Bounds on He₄H⁷⁺ (centred square, R = 0.8 bohr) carried over from other molecules

Two electrons move in the continuum around fixed nuclei: He(1), He(2), He(3) and He(4) go round a square, at a distance R from H at its centre, where R = 0.8. In atomic units Ĥ = h₁ + h₂ + 1/r₁₂, with h = −∇²/2 − 1/r_H − 2/r_He(1) − 2/r_He(2) − 2/r_He(3) − 2/r_He(4). Energies omit the nuclear repulsion, 4·2/0.8 + 4·4/1.1314 + 2·4/1.6 ≈ 29.142. The point group is D4h, with H at (0, 0, 0) and He(1) at (0.80, 0, 0) and the others placed by symmetry. How well do certified results for other charges and sizes bound the energy E of its lowest singlet and triplet, with no new integral?

Bounds are rounded outwards (lower ones down, upper ones up), with L/κ and its weighted sum rounded down and the cost of missing charge up. Percentages come from the printed numbers.

Let another molecule have the certified lower bound L, and fit on some of these centres when enlarged κ times. Scaling gives κT − ΣZ/r + 1/r₁₂ ≥ L/κ with its charges Z, where T is the kinetic energy. Averaging over equivalent placings shares those charges out. From a library of solved molecules of comparable charge and size, a linear program picks some, with weights w that use no more repulsion than Ĥ has (Σw ≤ 1), and leave a share t = 1 − Σwκ ≥ 0 of T. If charges totalling z are missing once w is rounded down, they and tT are bounded like a hydrogenic atom, which costs z²/t for singlets and 5z²/(8t) for triplets. Then E is at least Σ wL/κ less that cost. Each row names a molecule, its charges and the centres that it is put on, and κ is the first two centres' distance here over that in the molecule (rounded up if irrational).

singlets of diatomics | L | κ | Z at H | Z at He(1) | L/κ | w
Li₂⁴⁺ (3, 3) on H, He(1) | −13.512 | 0.8/1.25 = 0.64 | 3 | 0.75 | −21.113 | 1/3
Li₂⁴⁺ (3, 3) on He(1), He(3) | −11.539 | 1.6/2 = 0.8 | 0 | 1.5 | −14.424 | 7/36
C₂¹⁰⁺ (6, 6) on He(1), He(3) | −44.857 | 1.6/1.25 = 1.28 | 0 | 3 | −35.045 | 7/18
N₂¹²⁺ (7, 7) on He(1), He(3) | −62.137 | 1.6/1 = 1.6 | 0 | 3.5 | −38.836 | 1/12
weighted sum |  | 1 | 1 | 2 | −26.7073 | 1

No charge is missing, so E ≥ −26.7073.

singlets of up to four centres | L | κ | Z at H | Z at He(1) | L/κ | w
Be₃¹⁰⁺ (4, 4, 4) on He(1), H, He(3) | −52.743 | 0.8/0.4 = 2 | 4 | 2 | −26.372 | 0.25
He₄⁶⁺ (2, 2, 2, 2) on He(1), He(2), He(3), He(4) | −13.588 | 1.131371/1.25 ≈ 0.9051 | 0 | 2 | −15.013 | 0.223
He₄⁶⁺ (2, 2, 2, 2) on He(1), He(2), He(3), He(4) | −9.692 | 1.131371/2 ≈ 0.56569 | 0 | 2 | −17.134 | 0.526
weighted sum |  | 0.99939024 | 1 | 1.998 | −18.9534 | 0.999

With z = 4·0.002 and t = 0.00060976, E ≥ −18.9534 − 0.1050 = −19.0584.

singlets of up to five centres | L | κ | Z at H | Z at He(1) | L/κ | w
Be₃¹⁰⁺ (4, 4, 4) on He(1), H, He(3) | −52.743 | 0.8/0.4 = 2 | 4 | 2 | −26.372 | 0.139
He₄⁶⁺ (2, 2, 2, 2) on He(1), He(2), He(3), He(4) | −13.588 | 1.131371/1.25 ≈ 0.9051 | 0 | 2 | −15.013 | 0.639
He₅⁸⁺ (2, 2, 2, 2, 2) on H, He(1), He(2), He(3), He(4) | −15.761 | 0.8/1.25 = 0.64 | 2 | 2 | −24.627 | 0.22
weighted sum |  | 0.9971589 | 0.996 | 1.996 | −18.6770 | 0.998

With z = 0.004 + 4·0.004 and t = 0.0028411, E ≥ −18.6770 − 0.1408 = −18.8178. From above, the library's best singlet trial function for this shape, that of H₅³⁺ (1, 1, 1, 1, 1) on H, He(1), He(2), He(3), He(4), with κ = 0.64, has T ≤ 1.842, 1/r₁₂ ≤ 0.755 and Σ1/r ≥ 2.467 at H and 1.568 at He(1)/He(2)/He(3)/He(4), so E ≤ 1.842/0.64² + (0.755 − 2.467 − 8·1.568)/0.64 ≤ −17.777.

triplets of diatomics | L | κ | Z at H | Z at He(1) | L/κ | w
LiHe³⁺ (3, 2) on H, He(1) | −9.062 | 0.8/1.5 = 8/15 | 3 | 0.5 | −16.992 | 1/3
Li₂⁴⁺ (3, 3) on He(1), He(3) | −11.508 | 1.6/2 = 0.8 | 0 | 1.5 | −14.385 | 0.15
C₂¹⁰⁺ (6, 6) on He(1), He(3) | −44.837 | 1.6/1.25 = 1.28 | 0 | 3 | −35.029 | 10/27
N₂¹²⁺ (7, 7) on He(1), He(3) | −62.065 | 1.6/1 = 1.6 | 0 | 3.5 | −38.791 | 5/36
weighted sum |  | 671/675 | 1 | 179/90 | −26.1831 | 134/135

With z = 4·1/90 and t = 4/675, E ≥ −26.1831 − 0.2084 = −26.3915.

triplets of up to four centres | L | κ | Z at H | Z at He(1) | L/κ | w
BHe₂⁷⁺ (2, 5, 2) on He(1), H, He(2) | −29.165 | 0.8/0.5 = 1.6 | 5 | 1 | −18.229 | 0.004
Li₄¹⁰⁺ (3, 3, 3, 3) on He(1), He(2), He(3), He(4) | −29.341 | 1.131371/0.8 ≈ 1.41422 | 0 | 3 | −20.748 | 0.506
HeH₃³⁺ (2, 1, 1, 1) on H, He(1), He(3), He(2) | −5.881 | 0.8/1.5 = 8/15 | 2 | 0.75 | −11.027 | 0.343
He₄⁶⁺ (2, 2, 2, 2) on H, He(1), He(3), He(2) | −11.869 | 0.8/1.25 = 0.64 | 2 | 1.5 | −18.546 | 0.144
weighted sum |  | 74781649/75000000 | 0.994 | 1.99525 | −17.0243 | 0.997

With z = 0.006 + 4·0.00475 and t = 218351/75000000, E ≥ −17.0243 − 0.1342 = −17.1585.

triplets of up to five centres | L | κ | Z at H | Z at He(1) | L/κ | w
Li₄¹⁰⁺ (3, 3, 3, 3) on He(1), He(2), He(3), He(4) | −29.341 | 1.131371/0.8 ≈ 1.41422 | 0 | 3 | −20.748 | 0.438
H₅³⁺ (1, 1, 1, 1, 1) on H, He(1), He(2), He(3), He(4) | −4.008 | 0.8/2 = 0.4 | 1 | 1 | −10.020 | 0.123
HeH₄⁴⁺ (2, 1, 1, 1, 1) on H, He(1), He(2), He(3), He(4) | −8.726 | 0.8/1 = 0.8 | 2 | 1 | −10.908 | 0.314
He₅⁸⁺ (2, 2, 2, 2, 2) on H, He(1), He(2), He(3), He(4) | −14.484 | 0.8/1.25 = 0.64 | 2 | 2 | −22.632 | 0.123
weighted sum |  | 0.99854836 | 0.997 | 1.997 | −16.5290 | 0.998

With z = 0.003 + 4·0.003 and t = 0.00145164, E ≥ −16.5290 − 0.0969 = −16.6259. From above, the library's best triplet trial function for this shape, that of H₅³⁺ (1, 1, 1, 1, 1) on H, He(1), He(2), He(3), He(4), with κ = 0.64, has T ≤ 2.232, 1/r₁₂ ≤ 0.520 and Σ1/r ≥ 2.019 at H and 1.525 at He(1)/He(2)/He(3)/He(4), so E ≤ 2.232/0.64² + (0.520 − 2.019 − 8·1.525)/0.64 ≤ −15.955.

Solving this system directly shows the losses. In brackets is each bound's distance from the direct upper bound, relative to the ionization energy (the ion's ground energy, from a separate trial function, less this level's upper bound: −9.584 + 17.916 = 8.332 for ¹A₁g, −9.584 + 16.103 = 6.519 for ³Eu):

spin | direct enclosure | direct, without electron repulsion | carried lower bounds | carried upper bound
singlet | [−17.9163416, −17.9163177] | −19.170 (15%) | −26.7073 (106%), −19.0584 (14%), −18.8178 (11%) | −17.777 (1.7%)
triplet | [−16.103480, −16.103345] | −16.946 (13%) | −26.3915 (158%), −17.1585 (16%), −16.6259 (8.0%) | −15.955 (2.3%)

The carried bounds alone put the triplet at least 1.1511 above the singlet.